Quantum bond vibrations in a C₂₁H₁₅⁺ skeleton with two six-membered rings, one seven-membered ring and one eight-membered ring

In a Su–Schrieffer–Heeger model without Coulomb terms, 20 π electrons in all, each of spin ½, move on 21 carbon atoms, bonded along 1–2–3–4–5–6–7–8–9–10–11–12–1, 4–9, 5–21–20–19–18–17–6, 7–16–15–14–13–8. The one-electron matrix h has −t on each of the 24 bonds, and each t is the coordinate of its own untruncated oscillator, with the potential (t − 1)²/κ and the quantum ω. In units of an unstrained bond's hopping, κ = 0.8 and ω = 0.2. Enclose the ground energy E, counted from the free oscillators' zero-point energy.

Bounds are rounded outwards (lower ones down, upper ones up), and both terms of a bond's energy are rounded so as to lower it. The tables' gaps come from the printed numbers.

At t = 1, det(x + h) = x(x² − 2)(x⁹ − 2x⁸ − 9x⁷ + 16x⁶ + 26x⁵ − 38x⁴ − 26x³ + 24x² + 8x − 1)(x⁹ + 2x⁸ − 9x⁷ − 16x⁶ + 28x⁵ + 42x⁴ − 36x³ − 42x² + 16x + 13). The occupied Hückel levels are −2.519, −1.978, −1.977, −1.600, −1.496, −1.414, −1.199, −0.945, −0.874, −0.099, which before rounding give −28.203. A Lewis structure that doubles 2–3, 4–5, 6–17, 7–16, 8–13, 9–10, 11–12, 14–15, 18–19, 20–21, at t = 1.8, gives E ≤ −10·2.8 = −28.

At any geometry the electrons' energy is at least −tr|X| − μ, with X = h − μ, and tr|X| ≤ tr(A + XA⁻¹X)/2 for every matrix A > 0. That is quadratic in the t's, so H lies above a set of softened harmonic oscillators. For μ = 0 and a diagonal A, each atom adds −A/2. A bond gains −ct², with c the mean of 1/A on its two atoms, and its ground energy is −c/(1 − κc) + (ω/2)(√(1 − κc) − 1).
A = 2.3, as in McClelland's bound, gives E ≥ −21·1.15 − 24(0.6667 + 0.0193) = −40.614. Better, take A = 2.2 on the 15 atoms with two bonds and 2.6 on the six atoms with three bonds:
twelve bonds of type 2–2: c = 5/11, 1 − κc = 7/11, energy −0.7143 − 0.0203
six bonds of type 2–3: c = 60/143, 1 − κc = 95/143, energy −0.6316 − 0.0185
six bonds of type 3–3: c = 5/13, 1 − κc = 9/13, energy −0.5556 − 0.0168
So E ≥ −(15·2.2 + 6·2.6)/2 − 12·0.7346 − 6·0.6501 − 6·0.5724 = −40.4502.

From above, relaxing the bonds to t = 1 + κp, with p the bond order, moves the levels to −3.61, −2.94, −2.91, −2.37, −2.21, −2.10, −1.81, −1.41, −1.34, −0.49, at an elastic cost of 7.133. From the unrounded levels, that determinant gives E ≤ −35.237, and mixing in states with one phonon and one electron–hole pair gives E ≤ −35.400 (40 ms). The unrounded levels' HOMO–LUMO gap goes from 0.099 to 0.746. The tables give upper minus lower bound relative to the upper bound's gain over Hückel, here 7.197. The choice A = |X|, with μ at the Fermi level, makes the inequality exact at one geometry. At the relaxed one its diagonal is 1.92, 1.94, 1.91, 2.16, 2.23, 2.21, 2.26, 2.28, 2.14, 1.92, 1.93, 1.93, 1.97, 2.03, 2.02, 1.98, 1.89, 1.98, 1.92, 1.98, 1.89. The first two rows are worked above, and the last bound is a separate certificate with a full matrix A.
A | E ≥ | gap
a number | −40.614 | 72%
by number of bonds | −40.4502 | 70%
|X| with every t ≈ 1.47 | no bound: the oscillators are unstable | undefined
|X| at the relaxed geometry | no bound: the oscillators are unstable | undefined
optimized (40 ms) | −36.112 | 9.9%

The optimized A leaves frequencies of 0.30 to 0.83 times ω. Against the determinant it loses 0.875, 7.7% of that in the potential's minimum and 92.3% in zero-point energy, while the phonon admixture gains 0.163. Uncertified:
bonds | Hückel p | relaxed t | mean t in the lower bound
1–2 | 0.44 | 1.26 | 1.38
1–12, 10–11 | 0.78 | 1.71 | 1.58
2–3 | 0.81 | 1.72 | 1.59
3–4 | 0.38 | 1.24 | 1.36
4–5 | 0.55 | 1.40 | 1.40
4–9 | 0.60 | 1.56 | 1.43
5–6 | 0.47 | 1.40 | 1.39
5–21 | 0.54 | 1.45 | 1.44
6–7 | 0.46 | 1.36 | 1.34
6–17 | 0.62 | 1.48 | 1.47
7–8 | 0.53 | 1.45 | 1.43
7–16 | 0.59 | 1.46 | 1.47
8–9 | 0.49 | 1.37 | 1.37
8–13 | 0.58 | 1.46 | 1.45
9–10 | 0.42 | 1.25 | 1.37
11–12 | 0.46 | 1.26 | 1.39
13–14 | 0.70 | 1.58 | 1.56
14–15 | 0.62 | 1.48 | 1.48
15–16 | 0.69 | 1.57 | 1.55
17–18 | 0.63 | 1.52 | 1.51
18–19 | 0.66 | 1.52 | 1.51
19–20 | 0.60 | 1.49 | 1.48
20–21 | 0.69 | 1.55 | 1.54

one change | range of relaxed t | E ≥, relaxed A | E ≥, optimized A | E ≤ | gap
ω = 0.03 | as above | unstable | −35.385 | −35.264 | 1.7%
ω = 0.3 | as above | unstable | −36.503 | −35.469 | 14%
ω = 0.5 | as above | unstable | −37.229 | −35.591 | 22%
ω = 1 | as above | unstable | −38.854 | −35.833 | 40%
κ = 0.1 | 1.04 to 1.08 | −29.315 | −29.273 | −29.099 | 19%
κ = 0.2 | 1.07 to 1.17 | −30.349 | −30.284 | −29.996 | 16%
κ = 0.3 | 1.10 to 1.26 | −31.348 | −31.275 | −30.894 | 14%
κ = 1.2 | 1.33 to 2.10 | unstable | −39.935 | −39.027 | 8.4%
κ = 1.5 | 1.39 to 2.39 | unstable | −42.801 | −41.761 | 7.7%